Random springs in a harmonic body-centred cubic lattice: the zero-point energy

Atoms of mass 1 on the infinite body-centred cubic lattice have one displacement x each. A site has 8 neighbours. A bond costs ½K(x_i − x_j)², with K = 1. Independently, with probability 1/5, each bond has its stiffness multiplied by 3.
Bound the quantum ground-state energy per atom, e, with ħ = 1.

Bounds and ranges, including those in percent, are rounded outwards (lower ends down, upper ends up). Gaps and other percentages come from the printed bounds.

Let ξ = 1 or 3 be the factor on a bond's stiffness, so that ξ_k = ⟨ξᵏ⟩ = 1.4, 2.6, 6.2, 17, 49.4. With D the force-constant matrix in mass-weighted coordinates, e = ½ tr √D per atom. This is 1.38730 to 1.38735 if every ξ = 1, and 2.40288 to 2.40296 if every ξ = 3. It is jointly concave in the ξ's and, as a trace norm, jointly convex in their square roots. By Jensen's inequality, the uniform crystal with ξ = 1.4 gives e ≤ 1.6416, and that with ξ = 1.314 ≤ ⟨√ξ⟩² gives e ≥ 1.5902. The latter is also the energy of two pure domains, up to rounding.

At most μ₀ = 1 mode per atom can have ω > 0. The moments μ_k = tr Dᵏ per atom are sums over closed walks on the springs. Staying on one has the weight K(1/m_i + 1/m_j), and stepping to another at the same atom ±K/m. Using one bond j times brings a factor ξ_j:
μ₁ = 8ξ₁ = 11.2
μ₂ = 16ξ₂ + 56ξ₁² = 151.36
μ₃ = 32ξ₃ + 336ξ₁ξ₂ + 336ξ₁³ = 2343.424
μ₄ = 64ξ₄ + 896ξ₁ξ₃ + 504ξ₂² + 4144ξ₁²ξ₂ + 1776ξ₁⁴ = 40212.8256
μ₅ = 128ξ₅ + 2240ξ₁ξ₄ + 2800ξ₂ξ₃ + 14000ξ₁²ξ₃ + 15680ξ₁ξ₂² + 37920ξ₁³ξ₂ + 9600ξ₁⁵ = 745462.272

Now 2e sums ω over the modes, and μ_k sums ω²ᵏ. By Hölder's inequality, e ≤ ½√(μ₀μ₁) ≤ 1.6734 and e ≥ ½√(μ₁³/μ₂) ≥ 1.5233. Polynomials that are nonnegative for ω ≥ 0 and have no odd power beyond ω, summed over the modes, do better:
(ω − 3)²(ω − 4)²(ω² + 14ω + 61) = ω⁶ − 62ω⁴ + 2245ω² − 8232ω + 8784 ≥ 0, so 16464e ≤ 8784μ₀ + 2245μ₁ − 62μ₂ + μ₃, or e ≤ 1.6331.
ω(ω − 3)²(ω − 4)²(61ω³ + 854ω² + 4309ω + 8232) = 61ω⁸ − 3194ω⁶ + 64621ω⁴ − 762480ω² + 1185408ω ≥ 0, so 2370816e ≥ 762480μ₁ − 64621μ₂ + 3194μ₃ − 61μ₄, or e ≥ 1.5988.

Such polynomials with n double roots need the moments up to μ_2n, and the best roots are Gauss nodes. The moments are exact, from an expansion in the fluctuations of ξ with the listed number of terms.
n | μ_2n/μ_(2n−1) | terms | e ≥ | e ≤ | gap/upper bound | seconds from n − 1 to n
2 | 17.2 | 471 | 1.6069 | 1.6323 | 1.6% | 0.003
3 | 19.6 | 8127 | 1.6197 | 1.6279 | 0.50% | 0.02
4 | 21.2 | 136135 | 1.6233 | 1.6268 | 0.22% | 0.4
5 | 22.3 | 2242047 | 1.62475 | 1.62640 | 0.10% | 11
In all, 1.62475 ≤ e ≤ 1.62640.

The random mixture lies 2.1% to 2.3% above two pure domains. At other probabilities, with n = 4:
probability | μ₁ | μ₂ | e ≥ | e ≤ | excess over domains
0.1 | 9.6 | 109.44 | 1.50710 | 1.51006 | 1.2% to 1.5%
0.25 | 12 | 174 | 1.6796 | 1.6832 | 2.3% to 2.6%
0.5 | 16 | 304 | 1.9435 | 1.9472 | 2.5% to 2.8%
0.75 | 20 | 462 | 2.1822 | 2.1857 | 1.5% to 1.8%
0.9 | 22.4 | 570.24 | 2.3153 | 2.3186 | 0.6% to 0.8%